15 to 104 fermions held together by softened gravity

N identical fermions move in the three-dimensional continuum at zero total momentum, with H = Σpᵢ²/2m + Σv(rᵢⱼ) over all pairs and v(r) = −erf(0.25r)/r. Units are ħ = m = 1. They have four spin states. Bound the bottom E of the spectrum when these hold 5 + 5 + 4 + 1, 8 + 8 + 4 + 1 or 35 + 30 + 23 + 16 particles.

Bounds are rounded outwards (lower ones down, upper ones up), with each boson energy in the summary rounded up. Gaps come from the printed numbers.

Pairs. At zero total momentum H is the sum over pairs of ap² + v with a = 2/N (Hall–Post), so an even pair is above that operator's lowest even level, and an odd pair above its lowest odd one (0 if there is none). Even pairs outnumber odd ones by at most Σ(column − row) over the Young diagram whose columns are the spin populations.
Stars. H is also half the sum, over each choice of a central particle, of the others moving independently around it in ap² + v with a = 1/(N − 1) (Lévy-Leblond). They must fill its levels by Pauli's rule. Let Fₙ be the sum of the lowest n states; labels such as 1p count the levels within a partial wave. A spin state with n particles then contributes [(N − n)Fₙ + nFₙ₋₁]/2.
Upper bounds come from determinants of oscillator orbitals, the lowest being exp(−r²/2s), filled in the order x, y, z, xx, xy, xz, yy, …. With Q quanta, their internal kinetic energy is (Q + (3/2)(N − 1))/2s, and their potential energy is a sum of Talmi integrals Iₖ, the means of v in the densities r²ᵏ exp(−r²/2s). As v is concave in r², any tangent α + λr² lies above it, and that solvable problem bounds E from the same side (envelope theory).

N = 5 + 5 + 4 + 1. At a = 2/15 the even and odd levels are at least −0.2075 and −0.1643. The diagram gives −10, so on average at least 57.5 of the 105 pairs are odd, and E ≥ 47.5 × (−0.2075) + 57.5 × (−0.1643) ≥ −19.31. At a = 1/14 the lowest states are at or above −0.2257 (1s), −0.1915 (1p ×3) and −0.1640 (2s), so E ≥ 10 F₅ + 10.5 F₄ + 2 F₃ + 7 F₁ = 10 × (−0.9642) + 10.5 × (−0.8002) + 2 × (−0.6087) + 7 × (−0.2257) ≥ −20.85. The determinant has Q = 13 and ⟨H⟩ = 17/s + (2361/64)I₀ + (795/16)I₁ + (291/32)I₂ + (123/16)I₃ + (105/64)I₄. At s = 3.52, I₀, I₁, … ≈ −0.2351, −0.2111, −0.1916, −0.1755, −0.1620, so ⟨H⟩ ≈ 4.83 − 22.52 and E ≤ −17.69. The tangent at r = 3.89 has α ≈ −0.26564 and λ ≈ 0.0034382, so E ≤ 105α + 34√(30λ) ≤ −16.97.

N = 8 + 8 + 4 + 1. At a = 2/21 the even and odd levels are at least −0.2178 and −0.1796. The diagram gives −43, so on average at least 126.5 of the 210 pairs are odd, and E ≥ 83.5 × (−0.2178) + 126.5 × (−0.1796) ≥ −40.91. At a = 1/20 the lowest states are at or above −0.2342 (1s), −0.2047 (1p ×3), −0.1799 (2s) and −0.1772 (1d ×5), so E ≥ 13 F₈ + 8 F₇ + 8.5 F₄ + 2 F₃ + 10 F₁ = 13 × (−1.5598) + 8 × (−1.3826) + 8.5 × (−0.8483) + 2 × (−0.6436) + 10 × (−0.2342) ≥ −42.18. The determinant has Q = 25 and ⟨H⟩ = 27.5/s + (901/16)I₀ + (405/4)I₁ + (33/8)I₂ + (161/4)I₃ + (129/16)I₄. At s = 2.91, I₀, I₁, … ≈ −0.24156, −0.22008, −0.20204, −0.18679, −0.17379, so ⟨H⟩ ≈ 9.450 − 45.639 and E ≤ −36.18. The tangent at r = 3.78 has α ≈ −0.2671 and λ ≈ 0.003537, so E ≤ 210α + 55√(42λ) ≤ −34.89.

N = 35 + 30 + 23 + 16. At a = 1/52 the even and odd levels are at least −0.2516 and −0.2322. The diagram gives −1279, so on average at least 3317.5 of the 5356 pairs are odd, and E ≥ 2038.5 × (−0.2516) + 3317.5 × (−0.2322) ≥ −1284. At a = 1/103 the lowest states are at or above −0.2602 (1s), −0.2460 (1p ×3), −0.2327 (2s), −0.2322 (1d ×5), −0.2196 (2p ×3), −0.2187 (1f ×7), −0.2075 (3s), −0.2069 (2d ×5) and −0.2057 (1g ×9), so E ≥ 34.5 F₃₅ + 17.5 F₃₄ + 37 F₃₀ + 15 F₂₉ + 40.5 F₂₃ + 11.5 F₂₂ + 44 F₁₆ + 8 F₁₅ = 34.5 × (−7.6749) + 17.5 × (−7.4692) + 37 × (−6.6464) + 15 × (−6.4407) + 40.5 × (−5.2029) + 11.5 × (−4.9960) + 44 × (−3.7068) + 8 × (−3.4881) ≥ −1198. The determinant has Q = 280 and ⟨H⟩ = 217.25/s + ⟨V⟩. At s = 1.15, ⟨H⟩ ≈ 189 − 1271 and E ≤ −1082. The tangent at r = 3 has α ≈ −0.2752 and λ ≈ 0.004240, so E ≤ 5356α + 434.5√(208λ) ≤ −1065.

Summary. The first bound puts every pair in the even level. The gap is between the best lower bound and the upper one, relative to the size of the lower bound.
N | no Pauli rule | parity | stars | upper bound | gap
5 + 5 + 4 + 1 | −21.79 | −19.31 | −20.85 | −17.69 | 8.4% (parity)
8 + 8 + 4 + 1 | −45.74 | −40.91 | −42.18 | −36.18 | 12% (parity)
35 + 30 + 23 + 16 | −1348 | −1284 | −1198 | −1082 | 9.7% (stars)
Subtracting the energy of a Gaussian state of as many bosons proves that antisymmetry costs at least −19.31 + 21.76 = 2.45 for N = 15, −40.91 + 45.71 = 4.80 for N = 21 and −1198 + 1347 = 149 for N = 104.